The order of the low levels of BeLiH⁶⁺ (line, R = 1 bohr)

Two electrons move in the continuum around fixed nuclei: Be, Li and H lie on a line in that order, with spacing R, where R = 1. In atomic units Ĥ = h₁ + h₂ + 1/r₁₂, with h = −∇²/2 − 4/r_Be − 3/r_Li − 1/r_H. Energies omit the nuclear repulsion, 3/1 + 12/1 + 4/2 = 17. The point group is C∞v, of whose rotations about the z axis only multiples of 45° are used to sort the states. Levels are numbered 1¹Σ⁺, 2¹Σ⁺, … in each sector. How much of their order can be proved?

Bounds are rounded outwards (lower ones down, upper ones up). Gaps come from the printed numbers.

The states of h below −1.57 are counted by the eigenvalues above 1 of its Birman–Schwinger kernel. Expanding that in 1950 Sturmians, with a bound on the rest, shows that eigenvalue number 30 is at most 0.983, so there are only 29: 9×σ + 6×π + 3×δ + φ. Gaussian orbitals |i⟩ approximate those, and 3×σ + 2×π more allow for correlation. Bounds on their residuals prove h ≥ Σ eᵢ|i⟩⟨i| − 1.57(1 − P), where P projects on all 36. These are the main ones used below, with their radius about the centre of charge, their mean inverse distance from each kind of centre (which shows where they sit) and their e:

orbital | √⟨r²⟩ | ⟨1/r_Be⟩ | ⟨1/r_Li⟩ | ⟨1/r_H⟩ | e
1σ | 0.697 | 3.70 | 1.24 | 0.55 | −11.710
2σ | 0.674 | 1.44 | 2.99 | 0.94 | −8.984
1π | 1.07 | 1.12 | 1.05 | 0.61 | −5.133
3σ | 1.39 | 0.82 | 1.11 | 1.42 | −4.608
4σ | 1.4 | 1.13 | 0.81 | 0.59 | −4.180
5σ | 1.6 | 0.93 | 1.01 | 0.59 | −3.670

Without repulsion a configuration has its bare energy, the sum of its e. A state with an electron outside P is only known to lie above −11.710 − 1.57 = −13.280, a ceiling on every bound from these orbitals. Bazley's projection restores part of the repulsion: by Cauchy–Schwarz, 1/r₁₂ is at least the operator that is (Q r₁₂ Q)⁻¹ on a set Q of configurations and 0 elsewhere, so that replacement lowers every level. Here Q holds all 1296 products, and the true Ĥ in the same space gives upper bounds (30 s). Each gap is relative to the level's distance below the one-electron ion at −11.700.

level | leading configuration (uncertified) | its bare energy | lower | upper | gap
1¹Σ⁺ | (1σ)² 93% | −11.710 − 11.710 = −23.420 | −21.518 | −21.349 | 1.8%
1³Σ⁺ | 1σ 2σ over 99% | −11.710 − 8.984 = −20.694 | −19.720 | −19.685 | 0.44%
2¹Σ⁺ | 1σ 2σ 92% | −11.710 − 8.984 = −20.694 | −19.258 | −19.087 | 2.3%
3¹Σ⁺ | (2σ)² 96% | −8.984 − 8.984 = −17.968 | −16.378 | −16.196 | 4.0%
1³Π | 1σ 1π 98% | −11.710 − 5.133 = −16.843 | −15.900 | −15.867 | 0.79%
1¹Π | 1σ 1π 96% | −11.710 − 5.133 = −16.843 | −15.800 | −15.738 | 1.5%
2³Σ⁺ | 1σ 3σ 96% | −11.710 − 4.608 = −16.318 | −15.628 | −15.600 | 0.72%
4¹Σ⁺ | 1σ 3σ 93% | −11.710 − 4.608 = −16.318 | −15.568 | −15.515 | 1.4%
3³Σ⁺ | 1σ 4σ 98% | −11.710 − 4.180 = −15.890 | −15.097 | −15.065 | 0.95%
5¹Σ⁺ | 1σ 4σ 94% | −11.710 − 4.180 = −15.890 | −15.007 | −14.921 | 2.7%
4³Σ⁺ | 1σ 5σ 95% | −11.710 − 3.670 = −15.380 | −14.595 | −14.553 | 1.5%

The same calculation puts every other level at −14.541 or above, so exactly 5·1 + 1·2 + 4·3 + 1·6 = 25 states lie lower, counting each level's spin and spatial degeneracy. The proved order is 1¹Σ⁺ < 1³Σ⁺ < 2¹Σ⁺ < 3¹Σ⁺ < 1³Π < 1¹Π < 2³Σ⁺ < 4¹Σ⁺ < 3³Σ⁺ < 5¹Σ⁺ < 4³Σ⁺.

Separate Temple–Lehmann bounds with correlated Gaussians narrow 1¹Σ⁺ to [−21.3586677, −21.3586024], 1³Σ⁺ to [−19.6866607, −19.6866030], 2¹Σ⁺ to [−19.10001, −19.09969] and 1³Π to [−15.871151, −15.870300].

Where one configuration makes up at least half of both a triplet and a singlet of the same symmetry, the best of these enclosures test Hund's rule. The means are those of the pure configuration in each spin:

configuration | levels | ⟨r₁₂⟩ | ⟨1/r₁₂⟩ | singlet − triplet | lower level
1σ 2σ | 1³Σ⁺, 2¹Σ⁺ | 1.11, 0.902 | 1.00, 1.57 | [0.5865930, 0.5869707] | triplet
1σ 1π | 1³Π, 1¹Π | 1.17, 1.08 | 1.01, 1.19 | [0.070300, 0.133151] | triplet
1σ 3σ | 2³Σ⁺, 4¹Σ⁺ | 1.64, 1.61 | 0.756, 0.883 | [0.032, 0.113] | triplet
1σ 4σ | 3³Σ⁺, 5¹Σ⁺ | 1.38, 1.36 | 0.844, 1.01 | [0.058, 0.176] | triplet